Keeping one direction of a positive remainder for a quadratic-plus-quartic potential on the line

(a) A particle on the line has H = −d²/dx² + V with V = 2x⁴ − x² (ħ²/2m = 1). E₀ is its lowest energy. Compare V with a solvable potential, then improve that bound by the Cauchy–Schwarz inequality.
(b) E₀ is its lowest energy among odd states. The rest is as in (a).

Bounds are rounded outwards (lower ones down, upper ones up). Percentages come from the rounded numbers as printed.

(a) The ground state has no node, so work among even states. By symmetry all formulas are written for x > 0.

With the harmonic potential V₀ = 4x², H₀ has levels eₙ = 2(4n + 1). It has φ = e^(−x²) at energy e₀ = 2 and a gap Δ = 8 above it. The remainder P = V − V₀ + 25/8 is nonnegative,
  V − V₀ + 25/8 = 2x⁴ − 5x² + 25/8 = 2(x² − 5/4)² ≥ 0
and dropping it gives E₀ ≥ 2 − 25/8 = −9/8.

Keep instead P ≥ |Pφ⟩⟨Pφ|/⟨P⟩ and H₀ ≥ e₀ + Δ(1 − |φ⟩⟨φ|). Their sum exceeds e₀ by at least the lower eigenvalue δ of a 2 × 2 matrix on the span of φ and Pφ, with trace Δ + ⟨P²⟩/⟨P⟩ and determinant Δ⟨P⟩. Averaging over the normalized φ², ⟨xⁿ⁺²⟩/⟨xⁿ⟩ = (n + 1)/4, so ⟨x²⟩ = 1/4, ⟨x⁴⟩ = 3/16, ⟨x⁶⟩ = 15/64 and ⟨x⁸⟩ = 105/256. Then
  ⟨P⟩ = ⟨2x⁴ − 5x² + 25/8⟩ = 3/8 − 5/4 + 25/8 = 9/4
  ⟨P²⟩ = ⟨4x⁸ − 20x⁶ + 75x⁴/2 − 125x²/4 + 625/64⟩ = 105/64 − 75/16 + 225/32 − 125/16 + 625/64 = 95/16
  trace = 8 + (95/16)/(9/4) = 383/36 and determinant = 18
so E₀ ≥ −9/8 + δ = −9/8 + 383/72 − √((383/72)² − 18) > 0.985. From above, φ itself gives E₀ ≤ −9/8 + 9/4 = 9/8 = 1.125.

Take ψ = (1 + x²)φ with φ = e^(−5x²/4), so that ψ′/φ = −5x³/2 − x/2. Averaging over the normalized φ², ⟨xⁿ⁺²⟩/⟨xⁿ⟩ = (n + 1)/5, so ⟨x²⟩ = 1/5, ⟨x⁴⟩ = 3/25, ⟨x⁶⟩ = 3/25 and ⟨x⁸⟩ = 21/125. Then
  norm = ⟨x⁴ + 2x² + 1⟩ = 3/25 + 2/5 + 1 = 38/25
  kinetic = ⟨25x⁶/4 + 5x⁴/2 + x²/4⟩ = 3/4 + 3/10 + 1/20 = 11/10
  potential = ⟨2x⁸ + 3x⁶ − x²⟩ = 42/125 + 9/25 − 1/5 = 62/125
and E₀ ≤ (11/10 + 62/125)/(38/25) = 21/20 = 1.05.

So 0.985 ≤ E₀ ≤ 1.050, a gap of 5.7% of the zero-point energy (1.15). Numerically (uncertified) E₀ ≈ 1.0296. On the same scale the lower bounds −1.125 and 0.985 miss it by 187% and 3.9%, and the upper bounds 1.125 and 1.050 by 8.3% and 1.8%. The projection recovers 98% of what dropping P lost.

(b) Writing ψ = xf(|x|) makes f a radial function in 3 dimensions, with ∇²f = f″ + 2f′/x and weight x². Below, x stands for |x|.

With the harmonic potential V₀ = 25x²/4, H₀ has levels eₙ = (5/2)(4n + 3). It has φ = e^(−5x²/4) at energy e₀ = 15/2 and a gap Δ = 10 above it. The remainder P = V − V₀ + 33/5 is nonnegative,
  V − V₀ + 33/5 = 2x⁴ − 29x²/4 + 33/5 = 2(x² − 29/16)² + 19/640 ≥ 0
and dropping it gives E₀ ≥ 15/2 − 33/5 = 9/10.

Averaging over the normalized φ², ⟨xⁿ⁺²⟩/⟨xⁿ⟩ = (n + 3)/5, so ⟨x²⟩ = 3/5, ⟨x⁴⟩ = 3/5, ⟨x⁶⟩ = 21/25 and ⟨x⁸⟩ = 189/125. Then
  ⟨P⟩ = ⟨2x⁴ − 29x²/4 + 33/5⟩ = 6/5 − 87/20 + 33/5 = 69/20
  ⟨P²⟩ = ⟨4x⁸ − 29x⁶ + 6317x⁴/80 − 957x²/10 + 1089/25⟩ = 756/125 − 609/25 + 18951/400 − 2871/50 + 1089/25 = 30411/2000
  trace = 10 + (30411/2000)/(69/20) = 33137/2300 and determinant = 69/2
so E₀ ≥ 9/10 + δ = 9/10 + 33137/4600 − √((33137/4600)² − 69/2) > 3.933. From above, φ itself gives E₀ ≤ 9/10 + 69/20 = 87/20 = 4.35.

Take f = (1 + x²)φ with φ = e^(−3x²/2), so that f′/φ = −3x³ − x. Averaging over the normalized φ², ⟨xⁿ⁺²⟩/⟨xⁿ⟩ = (n + 3)/6, so ⟨x²⟩ = 1/2, ⟨x⁴⟩ = 5/12, ⟨x⁶⟩ = 35/72 and ⟨x⁸⟩ = 35/48. Then
  norm = ⟨x⁴ + 2x² + 1⟩ = 5/12 + 1 + 1 = 29/12
  kinetic = ⟨9x⁶ + 6x⁴ + x²⟩ = 35/8 + 5/2 + 1/2 = 59/8
  potential = ⟨2x⁸ + 3x⁶ − x²⟩ = 35/24 + 35/24 − 1/2 = 29/12
and E₀ ≤ (59/8 + 29/12)/(29/12) = 235/58 < 4.052.

So 3.933 ≤ E₀ ≤ 4.052, a gap of 2.9% of the height above the bottom of the well (4.17). Numerically (uncertified) E₀ ≈ 4.0411. On the same scale the lower bounds 0.900 and 3.933 miss it by 75% and 2.6%, and the upper bounds 4.350 and 4.052 by 7.4% and 0.26%. The projection recovers 97% of what dropping P lost.